Keeping one direction of a positive remainder for a hindered plane rotor

(a) A plane rotor has H = −d²/dθ² + V with V = (1/4) cos θ, on 2π-periodic functions and in units of its rotational constant. E₀ is its lowest energy. Compare V with a solvable potential, then improve that bound by the Cauchy–Schwarz inequality.
(b) As in (a), with V = (1/2) cos θ.
(c) As in (a), with V = cos θ.

Bounds are rounded outwards (lower ones down, upper ones up). Percentages come from the rounded numbers as printed.

(a) The ground state has no node, so work among states even in θ. With c = cos θ ∈ [−1, 1], V = c/4.

Without V, H₀ has the levels n², with φ = 1 at energy e₀ = 0 and a gap Δ = 1 above it. The remainder P = V + 1/4 is nonnegative,
  V + 1/4 = c/4 + 1/4 = (1/4)(c + 1) ≥ 0
and dropping it gives E₀ ≥ −1/4.

Keep instead P ≥ |Pφ⟩⟨Pφ|/⟨P⟩ and H₀ ≥ e₀ + Δ(1 − |φ⟩⟨φ|). Their sum exceeds e₀ by at least the lower eigenvalue δ of a 2 × 2 matrix on the span of φ and Pφ, with trace Δ + ⟨P²⟩/⟨P⟩ and determinant Δ⟨P⟩. Averaging over the normalized measure, ⟨cⁿ⁺²⟩/⟨cⁿ⟩ = (n + 1)/(n + 2) and odd moments vanish, so ⟨c²⟩ = 1/2. Then
  ⟨P⟩ = ⟨c/4 + 1/4⟩ = 1/4
  ⟨P²⟩ = ⟨c²/16 + c/8 + 1/16⟩ = 1/32 + 1/16 = 3/32
  trace = 1 + (3/32)/(1/4) = 11/8 and determinant = 1/4
so E₀ ≥ −1/4 + δ = −1/4 + 11/16 − √((11/16)² − 1/4) = 7/16 − √57/16 > −0.03437. From above, φ itself gives E₀ ≤ −1/4 + 1/4 = 0.

Take ψ = 1 − c/4 + c²/20, so that ψ′ = (1/4 − c/10) sin θ. With ⟨c⁴⟩ = 3/8 as well,
  norm = ⟨c⁴/400 − c³/40 + 13c²/80 − c/2 + 1⟩ = 3/3200 + 13/160 + 1 = 3463/3200
  kinetic = ⟨−c⁴/100 + c³/20 − 21c²/400 − c/20 + 1/16⟩ = −3/800 − 21/800 + 1/16 = 13/400
  potential = ⟨c⁵/1600 − c⁴/160 + 13c³/320 − c²/8 + c/4⟩ = −3/1280 − 1/16 = −83/1280
and E₀ ≤ (13/400 − 83/1280)/(3463/3200) = −207/6926 < −0.02988.

So −0.03437 ≤ E₀ ≤ −0.02988, a gap of 2.0% of the zero-point energy (0.220). Numerically (uncertified) E₀ ≈ −0.030441. On the same scale the lower bounds −0.25000 and −0.03437 miss it by 100% and 1.8%, and the upper bounds 0.00000 and −0.02988 by 14% and 0.26%. The projection recovers 98% of what dropping P lost.

(b) With c = cos θ ∈ [−1, 1], V = c/2.

Without V, H₀ has the levels n², with φ = 1 at energy e₀ = 0 and a gap Δ = 1 above it. The remainder P = V + 1/2 is nonnegative,
  V + 1/2 = c/2 + 1/2 = (1/2)(c + 1) ≥ 0
and dropping it gives E₀ ≥ −1/2.

Averaging over the normalized measure, ⟨cⁿ⁺²⟩/⟨cⁿ⟩ = (n + 1)/(n + 2) and odd moments vanish, so ⟨c²⟩ = 1/2. Then
  ⟨P⟩ = ⟨c/2 + 1/2⟩ = 1/2
  ⟨P²⟩ = ⟨c²/4 + c/2 + 1/4⟩ = 1/8 + 1/4 = 3/8
  trace = 1 + (3/8)/(1/2) = 7/4 and determinant = 1/2
so E₀ ≥ −1/2 + δ = −1/2 + 7/8 − √((7/8)² − 1/2) = 3/8 − √17/8 > −0.141. From above, φ itself gives E₀ ≤ −1/2 + 1/2 = 0.

Take ψ = 1 − c/2 + c²/4, so that ψ′ = (1/2 − c/2) sin θ. With ⟨c⁴⟩ = 3/8 as well,
  norm = ⟨c⁴/16 − c³/4 + 3c²/4 − c + 1⟩ = 3/128 + 3/8 + 1 = 179/128
  kinetic = ⟨−c⁴/4 + c³/2 − c/2 + 1/4⟩ = −3/32 + 1/4 = 5/32
  potential = ⟨c⁵/32 − c⁴/8 + 3c³/8 − c²/2 + c/2⟩ = −3/64 − 1/4 = −19/64
and E₀ ≤ (5/32 − 19/64)/(179/128) = −18/179 < −0.100.

So −0.141 ≤ E₀ ≤ −0.100, a gap of 11% of the zero-point energy (0.386). Numerically (uncertified) E₀ ≈ −0.1138. On the same scale the lower bounds −0.500 and −0.141 miss it by 100% and 7.0%, and the upper bounds 0.000 and −0.100 by 29% and 3.6%. The projection recovers 93% of what dropping P lost.

(c) With c = cos θ ∈ [−1, 1], V = c.

Without V, H₀ has the levels n², with φ = 1 at energy e₀ = 0 and a gap Δ = 1 above it. The remainder P = V + 1 is nonnegative,
  V + 1 = c + 1 ≥ 0
and dropping it gives E₀ ≥ −1.

Averaging over the normalized measure, ⟨cⁿ⁺²⟩/⟨cⁿ⟩ = (n + 1)/(n + 2) and odd moments vanish, so ⟨c²⟩ = 1/2. Then
  ⟨P⟩ = ⟨c + 1⟩ = 1
  ⟨P²⟩ = ⟨c² + 2c + 1⟩ = 1/2 + 1 = 3/2
  trace = 1 + (3/2) = 5/2 and determinant = 1
so E₀ ≥ −1 + δ = −1 + 5/4 − √((5/4)² − 1) = −1/2 = −0.5. From above, φ itself gives E₀ ≤ −1 + 1 = 0.

Take ψ = 1 − c + c²/2, so that ψ′ = (1 − c) sin θ. With ⟨c⁴⟩ = 3/8 as well,
  norm = ⟨c⁴/4 − c³ + 2c² − 2c + 1⟩ = 3/32 + 1 + 1 = 67/32
  kinetic = ⟨−c⁴ + 2c³ − 2c + 1⟩ = −3/8 + 1 = 5/8
  potential = ⟨c⁵/4 − c⁴ + 2c³ − 2c² + c⟩ = −3/8 − 1 = −11/8
and E₀ ≤ (5/8 − 11/8)/(67/32) = −24/67 < −0.358.

So −0.500 ≤ E₀ ≤ −0.358, a gap of 23% of the zero-point energy (0.622). Numerically (uncertified) E₀ ≈ −0.3785. On the same scale the lower bounds −1.000 and −0.500 miss it by 100% and 20%, and the upper bounds 0.000 and −0.358 by 61% and 3.3%. The projection recovers 80% of what dropping P lost. Temple's inequality can't use this φ and this gap, because ⟨P⟩ ≥ Δ.